Closed-form bounds for a C₂₄H₁₈ hydrocarbon with four hexagons in the Hubbard model

The molecule is C₂₄H₁₈, with the SMILES C=Cc1cccc(C=Cc2ccc3ccc4ccccc4c3c2)c1. Its 24 carbons, numbered in that order, have one π orbital each, and the 27 bonds are 1–2–…–23, 3–24, 7–24, 10–23, 13–22 and 16–21. The Hamiltonian is H = −t Σ hᵢⱼ + U Σ nᵢ↑nᵢ↓, where hᵢⱼ = Σσ (c†ᵢσ cⱼσ + h.c.) hops along a bond. Here t = 1 and U = 3, so energies are in units of t.

We bracket E₀, the lowest energy of this finite lattice model with 24 π electrons, from the bond graph and its spectrum. Working figures are rounded, while bounds come from interval arithmetic.

Bounds are rounded outwards (lower ones down, upper ones up), and working figures to the nearest. Gaps and percentages come from the printed bounds.

The graph is bipartite, with the 12 atoms 1, 3, 5, 7, 9, 11, 13, 15, 17, 19, 21 and 23 on one sublattice and 12 on the other, so by Lieb's theorem the ground state has spin 0. Its adjacency matrix A has no zero eigenvalues, and the eigenvalues are ±x, where y = x² solves y¹² − 27y¹¹ + 314y¹⁰ − … + 100 = 0. So x = 2.45456, 2.23577, 2.03037, 1.71758, 1.52552, 1.35534, 1.25892, 1.15546, 0.77649, 0.75905, 0.66772 and 0.44146. Dropping the repulsion gives E₀ ≥ −2Σx ≥ −32.757.

At half filling the repulsion equals 1.5Σ(nᵢ − 1)². Shared equally among each atom's bonds, it leaves 27 dimers, whose lowest states are singlets at w/2 − √(w²/4 + 4), with w the mean of 3/degree over the two ends.

degrees | bonds | w | energy ≥
1 and 2 | 1 | 9/4 | −1.1697
2 and 2 | 8 | 3/2 | −1.3861
2 and 3 | 15 | 5/4 | −1.4704
3 and 3 | 3 | 1 | −1.5616

These add up to −38.9993, worse than dropping the repulsion. Give each atom all of its repulsion and half of each hop. Its d neighbours act as one orbital with hopping √d/2, so that star's lowest energy is 0.75 − √(0.5625 + d). With one of degree 1, 16 of degree 2 and seven of degree 3, E₀ ≥ −0.5000 − 16×0.8508 − 7×1.1375 = −22.0753.

Langer and Mattis's bound splits H − 18 by spin, into two copies of Tσ + 0.75Σsᵢ(nᵢσ − ½), where Tσ is one spin's hopping and sᵢ = 2nᵢ,−σ − 1 = ±1 is conserved. With s the diagonal matrix of those signs, each is at least −½tr√(A² + 0.5625 − 0.75(As + sA)). Changing sign on one sublattice reverses only the last term, so by concavity it can be dropped:
E₀ ≥ 18 − tr√(A² + 0.5625) ≈ 18 − 2(2.5666 + 2.3582 + 2.1645 + 1.8742 + 1.6999 + 1.5490 + 1.4654 + 1.3775 + 1.0796 + 1.0671 + 1.0042 + 0.8703) = −20.1530, and the certified bound is E₀ ≥ −20.153.

For upper bounds, let the two spins fill the negative levels of −A with opposite staggered potentials ±Δ. At Δ = 0.9, with ω = √(x² + Δ²), each eigenvalue ±x contributes −x²/ω to the hopping energy and Δ/ω to the total staggered moment.

x | eigenvalues | ω | x²/ω | Δ/ω
2.45456 | 2 | 2.61436 | 2.30453 | 0.34425
2.23577 | 2 | 2.41012 | 2.07403 | 0.37343
2.03037 | 2 | 2.22090 | 1.85619 | 0.40524
1.71758 | 2 | 1.93909 | 1.52137 | 0.46414
1.52552 | 2 | 1.77122 | 1.31390 | 0.50812
1.35534 | 2 | 1.62694 | 1.12908 | 0.55319
1.25892 | 2 | 1.54754 | 1.02413 | 0.58157
1.15546 | 2 | 1.46461 | 0.91157 | 0.61450
0.77649 | 2 | 1.18867 | 0.50724 | 0.75715
0.75905 | 2 | 1.17735 | 0.48937 | 0.76443
0.66772 | 2 | 1.12065 | 0.39785 | 0.80311
0.44146 | 2 | 1.00244 | 0.19441 | 0.89781

The hopping energy is −27.44734, and the moment per atom is m = 0.588912. Each atom's double occupancy is (1 − mᵢ²)/4, and uneven moments only lower the total, so this spin-density wave's repulsion is at most 18(1 − m²) ≈ 11.75729, and E₀ ≤ −15.690. A self-consistent unrestricted determinant reaches −15.757, with |n↑ − n↓| = 0.77 (1), 0.64 (8), 0.63 (9), 0.62 (2, 24), 0.61 (23), 0.60 (4, 6, 15), 0.59 (11, 12, 14, 17), 0.58 (20), 0.57 (5, 19), 0.56 (18), 0.48 (3, 7, 10, 22), 0.47 (13, 21) and 0.46 (16) on the atoms in brackets.

The free determinant Φ can also be mixed with Σ(nᵢ↑ − ½)(nᵢ↓ − ½)Φ. Φ's bond orders pᵢⱼ = (sign A)ᵢⱼ run from 0.405 on 2–3 to 0.912 on 1–2. Before rounding, they have Σp⁴ = 4.621 over all pairs and Σp³ = 6.706 over bonds. By Wick's theorem the new state has norm² v = (24 + 2×4.621)/16 = 2.078, and lies (32.756 + 2×6.706)/(4v) = 5.554 above Φ. This two-state mixture has about −14.756 + 2.777 − √(2.777² + 9v), and gives E₀ ≤ −17.118.

A product of singlets puts the six-electron ground state on the hexagons {3, 4, 5, 6, 7, 24}, {10, 11, 12, 13, 22, 23} and {16, 17, 18, 19, 20, 21} (at most −4.4333 each) and the two-electron one on 1–2, 8–9 and 14–15 (1.5 − √6.25 = −1.0000 each). The other six bonds average to zero, so E₀ ≤ −16.299.

With the two-state mixture, −20.153 ≤ E₀ ≤ −17.118, a gap of 18% of that state's binding energy from separate atoms. Redoing the closed-form constructions at other U, with Δ retuned (to 0, the free determinant, for U ≤ 2), gives:

U | E₀ ≥ | ≤ spin-density wave | ≤ two-state mixture | ≤ product of singlets | gap to the best of these
0.5 | −29.933 | −29.756 | −29.848 | −27.122 | 0.28%
1 | −27.447 | −26.756 | −27.108 | −24.487 | 1.3%
2 | −23.347 | −20.756 | −21.982 | −19.936 | 6.2%
4 | −17.624 | −12.424 | −12.378 | −13.491 | 31%
8 | −11.396 | −6.599 | 6.161 | −7.560 | 51%
16 | −6.404 | −3.355 | 42.792 | −3.919 | 63%